Frustration among seven commuting Pauli strings on three qubits

Each site has a spin ½ with Pauli matrices X, Y, Z, and a string is a product of these. Using the relations among its commuting terms, find the lowest eigenvalue E₀ of
  (a) H = −Y₁Y₂ − Y₁Y₃ − 2Y₂Y₃ + X₁Z₂X₃ − Z₁X₂X₃ − 3Z₁Z₂Z₃ − X₁X₂Z₃
  (b) H = 3X₁Y₂ − 3X₁X₃ − 2Y₂X₃ − 2Y₁Z₂Y₃ − 3Y₁X₂Z₃ − 4Z₁Z₂Z₃ + 4Z₁X₂Y₃
  (c) H = −5Y₁Y₂ + 5Y₁Y₃ − 4Y₂Y₃ − 2Z₁X₂Z₃ + 2X₁Z₂Z₃ − 4Z₁Z₂X₃ − 2X₁X₂X₃
  (d) H = 2Y₁Y₂ − 2Y₁Y₃ − 3Y₂Y₃ + X₁X₂Z₃ − 3Z₁X₂X₃ − 2Z₁Z₂Z₃ − 2X₁Z₂X₃

(a) Give each string the sign that H favours: g₁ = Y₁Y₂, g₂ = Y₁Y₃, g₃ = Y₂Y₃, g₄ = −X₁Z₂X₃, g₅ = Z₁X₂X₃, g₆ = Z₁Z₂Z₃, g₇ = X₁X₂Z₃. With the projectors uₖ = (1 − gₖ)/2,
  H = −10 + 2u₁ + 2u₂ + 4u₃ + 2u₄ + 2u₅ + 6u₆ + 2u₇.

Where a product is −1, at least one factor is −1. Among the frustrated products are
  g₁g₄g₅ = (−Z₁X₂X₃)(Z₁X₂X₃) = −1, so u₁ + u₄ + u₅ ≥ 1
  g₁g₆g₇ = (−X₁X₂Z₃)(X₁X₂Z₃) = −1, so u₁ + u₆ + u₇ ≥ 1
  g₃g₄g₇ = (−X₁X₂Z₃)(X₁X₂Z₃) = −1, so u₃ + u₄ + u₇ ≥ 1
  g₃g₅g₆ = (−Z₁Z₂Z₃)(Z₁Z₂Z₃) = −1, so u₃ + u₅ + u₆ ≥ 1
With weights 1, 1, 1 and 1 they add up to 2u₁ + 2u₃ + 2u₄ + 2u₅ + 2u₆ + 2u₇ ≥ 4. No coefficient exceeds H's, so E₀ ≥ −10 + 4 = −6.

The strings g₁, g₂ and g₄ are independent, so some state has g₁ = g₂ = g₄ = 1. In it
  g₃ = g₁g₂ = 1
  g₅ = −g₁g₄ = −1
  g₆ = g₂g₄ = 1
  g₇ = −g₁g₂g₄ = −1
It pays for g₅ and g₇, and has energy −10 + 2 + 2 = −6. The bounds meet, so E₀ = −6.

(b) Let g₁ = −X₁Y₂, g₂ = X₁X₃, g₃ = Y₂X₃, g₄ = Y₁Z₂Y₃, g₅ = Y₁X₂Z₃, g₆ = Z₁Z₂Z₃, g₇ = −Z₁X₂Y₃. Then
  H = −21 + 6u₁ + 6u₂ + 4u₃ + 4u₄ + 6u₅ + 8u₆ + 8u₇.

Among the frustrated products are
  g₁g₂g₃ = (−Y₂X₃)(Y₂X₃) = −1, so u₁ + u₂ + u₃ ≥ 1
  g₁g₄g₇ = (Z₁X₂Y₃)(−Z₁X₂Y₃) = −1, so u₁ + u₄ + u₇ ≥ 1
  g₁g₅g₆ = (−Z₁Z₂Z₃)(Z₁Z₂Z₃) = −1, so u₁ + u₅ + u₆ ≥ 1
  g₂g₄g₆ = (−Z₁Z₂Z₃)(Z₁Z₂Z₃) = −1, so u₂ + u₄ + u₆ ≥ 1
  g₂g₅g₇ = (Z₁X₂Y₃)(−Z₁X₂Y₃) = −1, so u₂ + u₅ + u₇ ≥ 1
  g₃g₆g₇ = (Z₁X₂Y₃)(−Z₁X₂Y₃) = −1, so u₃ + u₆ + u₇ ≥ 1
With weights 1, 2, 3, 2, 3 and 3 they add up to 6u₁ + 6u₂ + 4u₃ + 4u₄ + 6u₅ + 8u₆ + 8u₇ ≥ 14, so E₀ ≥ −21 + 14 = −7.

The strings g₁, g₂ and g₄ are independent, so some state has g₁ = g₂ = 1, g₄ = −1. In it
  g₃ = −g₁g₂ = −1
  g₅ = g₁g₂g₄ = −1
  g₆ = −g₂g₄ = 1
  g₇ = −g₁g₄ = 1
It pays for g₃, g₄ and g₅, and has energy −21 + 4 + 4 + 6 = −7. The bounds meet, so E₀ = −7.

(c) Let g₁ = Y₁Y₂, g₂ = −Y₁Y₃, g₃ = Y₂Y₃, g₄ = Z₁X₂Z₃, g₅ = −X₁Z₂Z₃, g₆ = Z₁Z₂X₃, g₇ = X₁X₂X₃. Then
  H = −24 + 10u₁ + 10u₂ + 8u₃ + 4u₄ + 4u₅ + 8u₆ + 4u₇.

Among the frustrated products are
  g₁g₂g₃ = (−Y₂Y₃)(Y₂Y₃) = −1, so u₁ + u₂ + u₃ ≥ 1
  g₁g₆g₇ = (−X₁X₂X₃)(X₁X₂X₃) = −1, so u₁ + u₆ + u₇ ≥ 1
With weights 8 and 2 they add up to 10u₁ + 8u₂ + 8u₃ + 2u₆ + 2u₇ ≥ 10, so E₀ ≥ −24 + 10 = −14.

The strings g₁, g₂ and g₄ are independent, so some state has g₁ = −1, g₂ = g₄ = 1. In it
  g₃ = −g₁g₂ = 1
  g₅ = −g₁g₄ = 1
  g₆ = −g₁g₂g₄ = 1
  g₇ = g₂g₄ = 1
It pays for g₁, and has energy −24 + 10 = −14. The bounds meet, so E₀ = −14.

(d) Let g₁ = −Y₁Y₂, g₂ = Y₁Y₃, g₃ = Y₂Y₃, g₄ = −X₁X₂Z₃, g₅ = Z₁X₂X₃, g₆ = Z₁Z₂Z₃, g₇ = X₁Z₂X₃. Then
  H = −15 + 4u₁ + 4u₂ + 6u₃ + 2u₄ + 6u₅ + 4u₆ + 4u₇.

Among the frustrated products are
  g₁g₂g₃ = (−Y₂Y₃)(Y₂Y₃) = −1, so u₁ + u₂ + u₃ ≥ 1
  g₁g₅g₇ = (−X₁Z₂X₃)(X₁Z₂X₃) = −1, so u₁ + u₅ + u₇ ≥ 1
  g₂g₄g₅ = (−Z₁X₂X₃)(Z₁X₂X₃) = −1, so u₂ + u₄ + u₅ ≥ 1
  g₂g₆g₇ = (−X₁Z₂X₃)(X₁Z₂X₃) = −1, so u₂ + u₆ + u₇ ≥ 1
  g₃g₄g₇ = (−X₁Z₂X₃)(X₁Z₂X₃) = −1, so u₃ + u₄ + u₇ ≥ 1
  g₃g₅g₆ = (−Z₁Z₂Z₃)(Z₁Z₂Z₃) = −1, so u₃ + u₅ + u₆ ≥ 1
With weights 2, 2, 1, 1, 1 and 3 they add up to 4u₁ + 4u₂ + 6u₃ + 2u₄ + 6u₅ + 4u₆ + 4u₇ ≥ 10, so E₀ ≥ −15 + 10 = −5.

The strings g₁, g₂ and g₄ are independent, so some state has g₁ = g₄ = −1, g₂ = 1. In it
  g₃ = −g₁g₂ = 1
  g₅ = −g₂g₄ = 1
  g₆ = −g₁g₄ = −1
  g₇ = g₁g₂g₄ = 1
It pays for g₁, g₄ and g₆, and has energy −15 + 4 + 2 + 4 = −5. The bounds meet, so E₀ = −5.